A renormalized lower bound for a spin-½ chain with XXZ, ZZ and Z terms

Each site n ∈ ℤ has a spin ½, with Pauli matrices Xₙ, Yₙ, Zₙ, and

H = Σₙ [−XₙXₙ₊₁Zₙ₊₂ + 0.25 ZₙZₙ₊₁ − 0.5 Zₙ].

Bound the ground-state energy per site, e, by consistent marginals that a matrix-product tensor compresses.

Bounds are rounded outwards (lower ones down, upper ones up). Gaps come from the printed numbers.

Take the matrix-product state with A(↑) = [[20, 6], [−6, 7]] and A(↓) = [[−11, 9], [−9, 3]]. On the entries 11, 12, 22 of a symmetric M, its transfer map M → ΣAMAᵀ is [[521, 42, 117], [−21, −10, 69], [117, −138, 58]], with leading eigenvalue 548.82. Contracting with the left and right fixed points [[0.806, 0.006], [0.006, 0.194]] and [[0.806, −0.006], [−0.006, 0.194]] (shown rounded) gives ⟨XₙXₙ₊₁Zₙ₊₂⟩ = 0.43996, ⟨ZₙZₙ₊₁⟩ = −0.07206 and ⟨Zₙ⟩ = 0.43556, so e ≤ −0.6757. Bond dimension χ = 48 gives e ≤ −0.7222. The best product state found has −0.5957, which puts the correlation energy at about 0.1265. Gaps to −0.7222, in brackets below, are fractions of that.

Minimizing the energy over density matrices of a window whose left and right marginals agree gives e ≥ −1.098 on 3 sites (297%), −0.844 on 4 (96%), −0.758 on 5 (28%), −0.754 on 6 (25%), −0.736 on 7 (11%) and −0.7306 on 8 (6.6%), the last in 14 s.

Beyond six sites, keep only ω = (1⊗W⊗1)ρ(1⊗W⊗1)ᵀ, of side 4χ², where W sends the inner spins to the product of their matrices: ↑↑ → [[364, 162], [−162, 13]], ↑↓ → [[−274, 198], [3, −33]], ↓↑ → [[−274, −3], [−198, −33]], ↓↓ → [[40, −72], [72, −72]], and so on. If R and L multiply in one more spin's matrix on the right and on the left, the next length's ω′ ⪰ 0 has tr_right ω′ = (1⊗R)ω(1⊗R)ᵀ and tr_left ω′ = (L⊗1)ω(L⊗1)ᵀ. The state is also averaged over the rotation by π about z, which the six-site ρ must respect. The true state meets all these conditions whatever the tensor, so each entry below is a lower bound on e. A column ends when it stalls, closes the gap or grows costly.

sites | side of ρ | the tensor above | a χ = 3 tensor with energy −0.704 | a χ = 4 tensor with energy −0.7181
8 | 256 | −0.736 (11%), 0.1 s | −0.734 (9.3%), 0.5 s | −0.7321 (7.8%), 3 s
12 | 4096 | −0.735 (10%), 0.2 s | −0.7297 (5.9%), 1 s | −0.7281 (4.7%), 12 s
16 | 65536 | −0.735 (10%), 0.3 s | −0.7290 (5.4%), 2 s | −0.7270 (3.8%), 21 s
24 | 2²⁴ | not run | −0.7288 (5.2%), 4 s | −0.7263 (3.2%), 39 s
32 | 2³² | not run | −0.7288 (5.2%), 6 s | not run

Compression leaves a gap of 0.0041 at best in this table, 2.0 times smaller than the 0.0084 of eight full sites. A random χ = 2 tensor gives −0.740 (14%) on 12 sites. Altogether −0.7263 ≤ e ≤ −0.7222. The lower bound comes from the table's entry for 24 sites and χ = 4, and the upper from the state with χ = 48, by separate certificates that are not printed.

uncertified mean | optimum on 24 sites, χ = 4 | a trial state of large χ
XₙXₙ₊₁Zₙ₊₂ | 0.4928 | 0.4850
ZₙZₙ₊₁ | −0.2142 | −0.2046
Zₙ | 0.3598 | 0.3722